Cutting planes from counting electrons and coupling spins: 9 electrons in 8 orbitals of Co(CN)₃⁻ with its Co–C2, Co–C4 and Co–C6 bonds stretched to 2.55 Å

Co(CN)₃⁻, trigonal planar at the metal, with its Co–C2, Co–C4 and Co–C6 bonds stretched from 1.87 to 2.55 Å. It lies in the xz plane. Bond lengths in Å: C4–N5 1.17. We keep 9 electrons in 8 localized ROHF/6-31G orbitals of the quartet, and freeze the other 58. Filled in the mean field: 1 = sp(N5), 2 = πy(C4–N5), 3 = π(C4–N5). Half filled: 4 = dyz(Co), 5 = dxy(Co), 6 = d(Co). Empty: 7 = πy*(C4–N5), 8 = π*(C4–N5).

H = Σ h_pq E_pq + ½ Σ (pq|rs)(E_pq E_rs − δ_qr E_ps), where E_pq = a_p†a_q + b_p†b_q, and a and b annihilate up and down electrons. Our bounds are for this finite model, defined by these rounded integrals, with h_pq = h_qp, (pq|rs) = (qp|rs) = (rs|pq) and all others zero. Repulsion integrals under 2 were replaced by their mean field. All energies are in millihartree.
h11 = −3452, h22 = −3151, h33 = −3153, h44 = −3369, h55 = −3375, h66 = −3357, h77 = −2830, h88 = −2826, h16 = 8, h24 = −1, h25 = 1, h27 = 333, h36 = −4, h38 = 332, h47 = 1, h57 = −1, h68 = 2
(11|11) = 758, (11|22) = 481, (11|33) = 483, (11|44) = 130, (11|55) = 130, (11|66) = 131, (11|77) = 486, (11|88) = 485, (22|22) = 507, (22|33) = 467, (22|44) = 165, (22|55) = 166, (22|66) = 167, (22|77) = 514, (22|88) = 477, (33|33) = 509, (33|44) = 164, (33|55) = 166, (33|66) = 167, (33|77) = 477, (33|88) = 514, (44|44) = 997, (44|55) = 919, (44|66) = 914, (44|77) = 178, (44|88) = 178, (55|55) = 997, (55|66) = 914, (55|77) = 179, (55|88) = 179, (66|66) = 985, (66|77) = 180, (66|88) = 181, (77|77) = 551, (77|88) = 507, (88|88) = 550
(12|12) = 45, (13|13) = 45, (17|17) = 53, (18|18) = 53, (23|23) = 20, (27|27) = 156, (28|28) = 15, (37|37) = 15, (38|38) = 156, (45|45) = 39, (46|46) = 39, (56|56) = 39, (78|78) = 22
(11|16) = 2, (11|24) = 4, (11|25) = −7, (11|27) = −174, (11|36) = 9, (11|38) = −174, (11|47) = −3, (11|57) = 6, (11|68) = −7, (22|24) = 4, (22|25) = −6, (22|27) = −46, (22|36) = 7, (22|38) = −40, (22|47) = −2, (22|57) = 4, (22|68) = −4, (33|24) = 3, (33|25) = −5, (33|27) = −41, (33|36) = 8, (33|38) = −47, (33|47) = −2, (33|57) = 3, (33|68) = −4, (44|16) = −3, (44|24) = −6, (44|25) = 10, (44|27) = 31, (44|36) = −11, (44|38) = 31, (44|47) = 7, (44|57) = −11, (44|68) = 13, (55|16) = −3, (55|24) = −6, (55|25) = 11, (55|27) = 31, (55|36) = −11, (55|38) = 31, (55|47) = 6, (55|57) = −12, (55|68) = 13, (66|16) = −3, (66|24) = −6, (66|25) = 10, (66|27) = 32, (66|36) = −12, (66|38) = 32, (66|47) = 6, (66|57) = −11, (66|68) = 14, (77|24) = 3, (77|25) = −6, (77|27) = −19, (77|36) = 6, (77|38) = −18, (77|47) = −2, (77|57) = 3, (77|68) = −3, (88|24) = 3, (88|25) = −5, (88|27) = −17, (88|36) = 7, (88|38) = −17, (88|47) = −2, (88|57) = 3, (88|68) = −4
(12|17) = −46, (13|18) = −46, (23|28) = −3, (23|37) = −3, (23|78) = 19, (24|27) = −2, (25|27) = 3, (25|38) = 2, (27|36) = −3, (27|38) = 125, (27|47) = 2, (27|57) = −3, (27|68) = 3, (28|37) = 15, (36|38) = −3, (38|57) = −3, (38|68) = 4

How far can a lower bound on the energy E of the lowest quartet be raised by linear inequalities that can be derived by hand, with no new matrix conditions? The variational 2-RDM (two-electron reduced density matrix) lower bound, or bootstrap, is a semidefinite program. Its unknowns are the one- and two-body moments (expectation values), and it minimizes ⟨H⟩ under conditions that the true state meets. The moments that it finds, the minimizer, need not be those of any state. They can be taken real, and averaged over spin rotations and the changes of orbitals' signs that leave H unchanged. For an open shell, averaging over rotations makes the program smaller but the bound weaker. We start with the sum rules ⟨N⟩ = 9, ⟨E_pq N⟩ = 9⟨E_pq⟩ and ⟨S²⟩ = 15/4, and with ⟨O†O⟩ ≥ 0 for every O that removes two electrons (the P condition), adds two (Q) or moves one (G). At each step we try several further conditions, and keep the cheapest that gains at least half as much as the best.

For orbital 1, say, n1 = E11, m1 = 2 − n1, q1 = n1 − 1, S1 is its spin, and z1, s1 and d1 project on zero, single and double occupation. A configuration lists the number of electrons in each orbital. The upper bound comes from a trial state, here the lowest quartet eigenvector, at −17019.154. Its main configurations, with their weights rounded down, are 22211100 93.2%, 21111111 2.4%, 22011102 1.8%, 20211120 1.8%, 20011122 0.19%, 02211120 0.12%. Numbers are computed in floating point unless they are called proved. Proved bounds are rounded outwards. Unproved energies and gains can be off by 1 in their last digit, as we round them so that they add up. Working uses the printed numbers, an expectation value given without working uses the unrounded moments, and a 0 may be a small number rounded.

Step 1. P, Q and G give −17024.567, which leaves a gap of 5.413. We show a few of the moments, rounded, in units of 10⁻⁴. We mostly pick ones that differ a lot from the trial state's, or that a test below depends on.
moment | meaning | trial state | minimizer
d8 | π*(C4–N5) doubly occupied | 224 | 254
m2n7 | holes in πy(C4–N5) times electrons in πy*(C4–N5) | 1077 | 1241
q4q5 | excess electrons in dyz(Co) times excess electrons in dxy(Co) | 0 | −135
S2·S8 | spin correlation of πy(C4–N5) and π*(C4–N5) | 53 | 74
S3·S6 | spin correlation of π(C4–N5) and d(Co) | 0 | −203
S5·S7 | spin correlation of dxy(Co) and πy*(C4–N5) | 0 | −197
E72E83 | electrons from πy(C4–N5) to πy*(C4–N5) and from π(C4–N5) to π*(C4–N5) | −2981 | −3239
Against the trial state, the minimizer changes the terms of H that move no electrons by +8.36. Among the others, it saves most on moving two electrons from πy(C4–N5) and π(C4–N5) to πy*(C4–N5) and π*(C4–N5) (−6.76), then a pair from π(C4–N5) to π*(C4–N5) (−2.39), then a pair from πy(C4–N5) to πy*(C4–N5) (−2.35).

To find the numbered tests, we scan thousands of simple inequalities at the minimizer, and pick a few that it breaks, favouring short ones with a large estimated gain.

(1) The spin of πy(C4–N5) can couple to π*(C4–N5) only while that holds one electron, and S2·S8 is −¾ in a singlet and ¼ in a triplet. So S2·S8 ≤ ¼ s8.
⟨¼ s8 − S2·S8⟩ = ¼(229) − 74 = −16.75, which is impossible. The trial state gives 8.9. Mixing in 16.75/25.65 ≈ 65% of the trial state would repair it, so alone it can close at most that much of the gap.

(2) X = q4 + q5 + q6, the electrons in dyz(Co), dxy(Co) and d(Co) less 3, takes integer values, so X² ≥ X.
⟨X⟩ = ⟨q4 + q5 + q6⟩ = 134 + 151 + 5 = 290
⟨X²⟩ = ⟨3 − s4 − s5 − s6 + 2 q4q5 + 2 q4q6 + 2 q5q6⟩ = 30000 − 9866 − 9848 − 9995 + 2(−135) + 2(−1) + 2(−1) = 17
⟨½X(X − 1)⟩ = ½(17) − ½(290) = −136.5, which is impossible. The trial state gives 0.4.

(3) An odd number of electrons in sp(N5), πy(C4–N5) and πy*(C4–N5) leaves a net spin. With Y = m1 + m2 − n7 − 1 and T = S1 − S2 − S7, Y + 2Tz is odd, so its square is at least 1, and averaging over rotations gives 3Y² + 4T² ≥ 3.
⟨Y²⟩ = ⟨1 − m1 − m2 + 3 n7 + 2 z1 + 2 z2 + 2 d7 + 2 m1m2 − 2 m1n7 − 2 m2n7⟩ = 10000 − 116 − 820 + 3(736) + 2(58) + 2(237) + 2(253) + 2(26) − 2(127) − 2(1241) = 9684
⟨T²⟩ = ⟨¾ s1 + ¾ s2 + ¾ s7 − 2 S1·S2 − 2 S1·S7 + 2 S2·S7⟩ = ¾(0) + ¾(347) + ¾(230) − 2(1) − 2(−1) + 2(−166) ≈ 101
⟨3Y² + 4T² − 3⟩ = 3(9684) + 4(101) − 30000 = −544, which is impossible. The trial state gives 289. So alone it can close at most 544/833 ≈ 65% of the gap.

A triangle inequality says that the probabilities of an occupation pattern on three spin orbitals and of its opposite have a nonnegative sum.
A condition's cost is its number of Lagrange multipliers: one for an equation or inequality, and r(r + 1)/2 for each spin block with r rows, which makes 6304 for P, Q and G. Its gain is the rise in the bound when we add it and solve again.
condition | cost | gain
(1) alone | 1 | 0.034
(2) alone | 1 | 1.657
(3) alone | 1 | 0.196
(1) for every choice of orbitals | 56 | 0.068
(2) for every choice of orbitals | 56 | 1.657
(3) for every choice of orbitals | 168 | 0.405
all triangle inequalities | 1120 | 0.469
We keep (2) alone, and the gap falls to 3.756.

Step 2.
moment | meaning | trial state | minimizer
z3 | π(C4–N5) empty | 210 | 237
m2n7 | holes in πy(C4–N5) times electrons in πy*(C4–N5) | 1077 | 1222
S4·S8 | spin correlation of dyz(Co) and π*(C4–N5) | 0 | 121
S5·S7 | spin correlation of dxy(Co) and πy*(C4–N5) | 0 | −129
E72E83 | electrons from πy(C4–N5) to πy*(C4–N5) and from π(C4–N5) to π*(C4–N5) | −2981 | −3219

(4) An odd number of electrons in πy(C4–N5), π(C4–N5) and πy*(C4–N5) leaves a net spin. With Y = m2 − m3 − n7 + 1 and T = S2 + S3 + S7, Y + 2Tz is odd, so 3Y² + 4T² ≥ 3.
⟨Y²⟩ = ⟨1 + 3 m2 − m3 − n7 + 2 z2 + 2 z3 + 2 d7 − 2 m2m3 − 2 m2n7 + 2 m3n7⟩ = 10000 + 3(739) − 740 − 767 + 2(238) + 2(237) + 2(246) − 2(384) − 2(1222) + 2(359) = 9658
⟨T²⟩ = ⟨¾ s2 + ¾ s3 + ¾ s7 + 2 S2·S3 + 2 S2·S7 + 2 S3·S7⟩ = ¾(263) + ¾(267) + ¾(276) + 2(−104) + 2(−168) + 2(71) = 202.5
⟨3Y² + 4T² − 3⟩ = 3(9658) + 4(202.5) − 30000 = −216, which is impossible. The trial state gives 152. So alone it can close at most 216/368 ≈ 59% of the gap.

(5) W = 3 S3·S8 − 5 S3·S7 vanishes unless π(C4–N5) has an unpaired electron. If only orbital 8 has one too, W ≥ −9/4, and if only 7 has, W ≥ −5/4. If both have, W is −½ in the quartet and −3 or 4 in the doublets. So W ≥ −3 s3.
⟨3 s3 + 3 S3·S8 − 5 S3·S7⟩ = 3(267) + 3(−170) − 5(71) = −64, which is impossible. The trial state gives 3.5.

condition | cost | gain
(4) alone | 1 | 0.015
(5) alone | 1 | 0.014
(4) for every choice of orbitals | 168 | 0.053
(3) for every choice of orbitals | 168 | 0.006
(5) for every choice of orbitals | 336 | 0.047
all triangle inequalities | 1120 | 0.063
The last addition has cut the gain of (3) for every choice of orbitals from 0.405 to 0.006. We keep (4) for every choice of orbitals, and the gap falls to 3.703.

Step 3.
moment | meaning | trial state | minimizer
z3 | π(C4–N5) empty | 210 | 242
S3·S7 | spin correlation of π(C4–N5) and πy*(C4–N5) | 53 | 72
S4·S8 | spin correlation of dyz(Co) and π*(C4–N5) | 0 | 137
S5·S8 | spin correlation of dxy(Co) and π*(C4–N5) | 0 | 107
E72E83 | electrons from πy(C4–N5) to πy*(C4–N5) and from π(C4–N5) to π*(C4–N5) | −2981 | −3222

(6) The spin of πy*(C4–N5) can couple to π(C4–N5) only while that holds one electron. So S3·S7 ≤ ¼ s3.
⟨¼ s3 − S3·S7⟩ = ¼(257) − 72 = −7.75, which is impossible. The trial state gives 8.9. So alone it can close at most 7.75/16.65 ≈ 47% of the gap.

(7) The spin of π(C4–N5) can't pair fully with πy(C4–N5) and π*(C4–N5) at once. They have spin j ≤ 1, and its product with a spin ½ is at least −(j + 1)/2. So S3·(S2 + S8) ≥ −s3.
⟨s3 + S2·S3 + S3·S8⟩ = 257 + (−102) + (−170) = −15, which is impossible. The trial state gives 9.2. So alone it can close at most 15/24.2 ≈ 62% of the gap.

condition | cost | gain
(6) alone | 1 | 0.009
(7) alone | 1 | 0.007
(6) for every choice of orbitals | 56 | 0.014
(7) for every choice of orbitals | 168 | 0.010
(5) for every choice of orbitals | 336 | 0.066
all triangle inequalities | 1120 | 0.010
We keep (5) for every choice of orbitals, and the gap falls to 3.637.

One more scan finds no promising inequality that differs much from the earlier tests, so we stop.

Erdahl's T1 condition is ⟨O†O + OO†⟩ ≥ 0 for any sum O of products of three annihilators. The three-body terms cancel. T2 is like T1, but for products of a creator followed by two annihilators. T2′ extends T2 by letting each of its two squares add its own single annihilators, on any of the same orbitals, to O.
These three additions cost 505, and close 33% of the gap. Leaving out each addition in turn would lose 1.244, 0.072 and 0.066. For comparison, P, Q and G would leave 3.182 with all of T1 at a cost of 15792, or 0.916 with all of T2′ at a cost of 164856. On top of all of T2′, our inequalities would still gain 0.002, so it doesn't imply them all.

For the member of the multiplet with Sz = S, which S₊ annihilates, instead of the average over rotations, P, Q and G alone would cost 18200 and leave an energy gap of 3.508.

For the conditions that we kept, the Lagrange multipliers write H as a constant plus terms with nonnegative expectation values (a sum-of-squares certificate, too long to print). Rounding them and the trial state, checking in exact arithmetic and rounding the result outwards proves −17022.792 ≤ E ≤ −17019.154.
Evaluating the certificate in the trial state shows where the remaining gap is, rounded so as to add up: 0.177 in P, 0.297 in Q, 3.078 in G, 0.016 in (2), 0.063 in (4) for every choice of orbitals and 0.006 in (5) for every choice of orbitals.